Classical Heisenberg spins on the 1/5-depleted square lattice, with J₁, J₁′, J₂ and J₂′

The infinite 1/5-depleted square lattice consists of the integer points (x, y) with x + 2y not divisible by 5, with metric R² = x² + y². Each site has a classical unit vector S in three dimensions, and H = Σ J Sᵢ·Sⱼ, counting each pair once, with couplings labelled by symmetry class.

class | R² | example | pairs per site
1 | 1 | (1,0) to (2,0) | 1
1′ | 1 | (0,1) to (1,1) | 1/2
2 | 2 | (1,0) to (0,1), ends share no class-1 neighbours | 1
2′ | 2 | (1,0) to (2,1), ends share 2 class-1 neighbours | 1/2

Bound the ground-state energy per site, E₀, for (J₁, J₁′, J₂, J₂′) = (−1, 1, 1, 1), (6, 4, −1, 3), (20, −4, 11, 3) and (−4, 3, −4, −4).

The Luttinger–Tisza method relaxes |S| = 1 on every site to ⟨|S|²⟩ = 1 on average. The energy is then a quadratic form in Fourier modes, so E₀ ≥ min λ(k), where λ is the lowest eigenvalue of Λ = ½ Σ J e^(ik·r), summed over the separations r from one sublattice to another. Here k·r = ux + vy, and the sublattices are those of (0,1), (0,2), (1,0) and (1,1). The nonzero upper entries are
Λ₁₂ = Λ₃₄ = (1/2)J₁ e^(iv) + (1/2)J₂ e^(i(−u−v))
Λ₁₃ = Λ₂₄ = (1/2)J₁ e^(−iu) + (1/2)J₂ e^(i(u−v))
Λ₁₄ = (1/2)J₁′ e^(iu) + (1/2)J₂′ e^(i(−u+v))
Λ₂₃ = (1/2)J₁′ e^(iv) + (1/2)J₂′ e^(i(−u−v))

Symmetric points of the zone, with some exact eigenvalues, are:
k₁ = (0°, 0°): (−J₁′ − J₂′)/2 (×2), (J₁′ + J₂′ − 2J₁ − 2J₂)/2, (2J₁ + J₁′ + 2J₂ + J₂′)/2
k₂ = (36°, 72°)
k₃ = (108°, 36°): (J₁′ − J₂′)/2 (×2), (2J₁ − J₁′ − 2J₂ + J₂′)/2, (2J₂ + J₂′ − 2J₁ − J₁′)/2

For (−1, 1, 1, 1), in terms of each class's mean C = ⟨Sᵢ·Sⱼ⟩, the energy per site is E = −C₁ + (1/2)C₁′ + C₂ + (1/2)C₂′ ≥ −3. A squared sum of the spins a, b, c, … of a cluster is never negative, and averaging it over the cluster's symmetry images constrains these means. Brackets give the classes of its pairs.
On the square a (1,0), b (2,0), c (1,1), d (2,1) [ab, ac, bd, cd in class 1; ad, bc in 2′], ⟨|a − b − c + d|²⟩ = 4 − 8C₁ + 4C₂′, so L₁ = 1 − 2C₁ + C₂′ ≥ 0. So E + 2 = (1/2)L₁ + (1/2)(1 + C₁′) + (1 + C₂) ≥ 0.
In floating point, λ = −1, −1.6180, −2 at the symmetric points. The least found is −2, at k₃.
Collinear spins at azimuth k·r + φ on the site at r (one φ for each sublattice), with k = (108°, 36°), φ = (0°, −36°, 108°, 72°), all at polar angle 90° (as whenever none is given), have C = (1, −1, −1, 1) and E = −2. So E₀ = −2. Relative to the size of the upper bound, the gaps were 50% (bonds) and 0 (squares). The lower bound used only ⟨|S|²⟩ = 1, so it holds for every mode. The uniform mode has eigenvalue 1, so at magnetization M, E ≥ −2 + 3M², and a field h ≥ 6, which adds −hM, saturates the spins.

For (6, 4, −1, 3), E = 6C₁ + 2C₁′ − C₂ + (3/2)C₂′ ≥ −21/2.
On the right triangle a (1,0), b (2,0), c (1,1) [ab, ac in 1; bc in 2′], ⟨|2a + b + c|²⟩ = 6 + 8C₁ + 2C₂′, so L₂ = 3 + 4C₁ + C₂′ ≥ 0. So E + 15/2 = (3/2)L₂ + 2(1 + C₁′) + (1 − C₂) ≥ 0.
Here λ = −7/2, −4.8246, −15/2 at the symmetric points. The least found is −15/2, at k₃.
Collinear spins with k = (108°, 36°), φ = (0°, 144°, −72°, 72°) have C = (−1, −1, 1, 1) and E = −15/2. So E₀ = −15/2. The gaps were 40% (bonds) and 0 (squares).

For (20, −4, 11, 3), E = 20C₁ − 2C₁′ + 11C₂ + (3/2)C₂′ ≥ −69/2. Better, E + 63/2 = (3/2)L₂ + 14(1 + C₁) + 2(1 − C₁′) + 11(1 + C₂) ≥ 0.
Here λ = −63/2, −18.5998, −11/2 at the symmetric points. The least found is −63/2, at k₁.
Collinear spins with k = (0°, 0°), φ = (0°, 180°, 180°, 0°) have C = (−1, 1, −1, 1) and E = −63/2. So E₀ = −63/2. The gaps were 9.5% (bonds) and 0 (squares).

For (−4, 3, −4, −4), E = −4C₁ + (3/2)C₁′ − 4C₂ − 2C₂′ ≥ −23/2.
On (1,0), (0,1), (1,1) [ac in 1; bc in 1′; ab in 2], ⟨|b + c − 2a|²⟩ = 6 − 4C₁ + 2C₁′ − 4C₂, so L₃ = 3 − 2C₁ + C₁′ − 2C₂ ≥ 0. So E + 17/2 = (3/2)L₃ + (1 − C₁) + (1 − C₂) + 2(1 − C₂′) ≥ 0.
Here λ = −17/2, −6.2720, −7/2 at the symmetric points. The least found is −17/2, at k₁.
Collinear spins with k = (0°, 0°), φ = (0°, 0°, 0°, 0°) have C = (1, 1, 1, 1) and E = −17/2. So E₀ = −17/2. The gaps were 35% (bonds) and 0 (squares).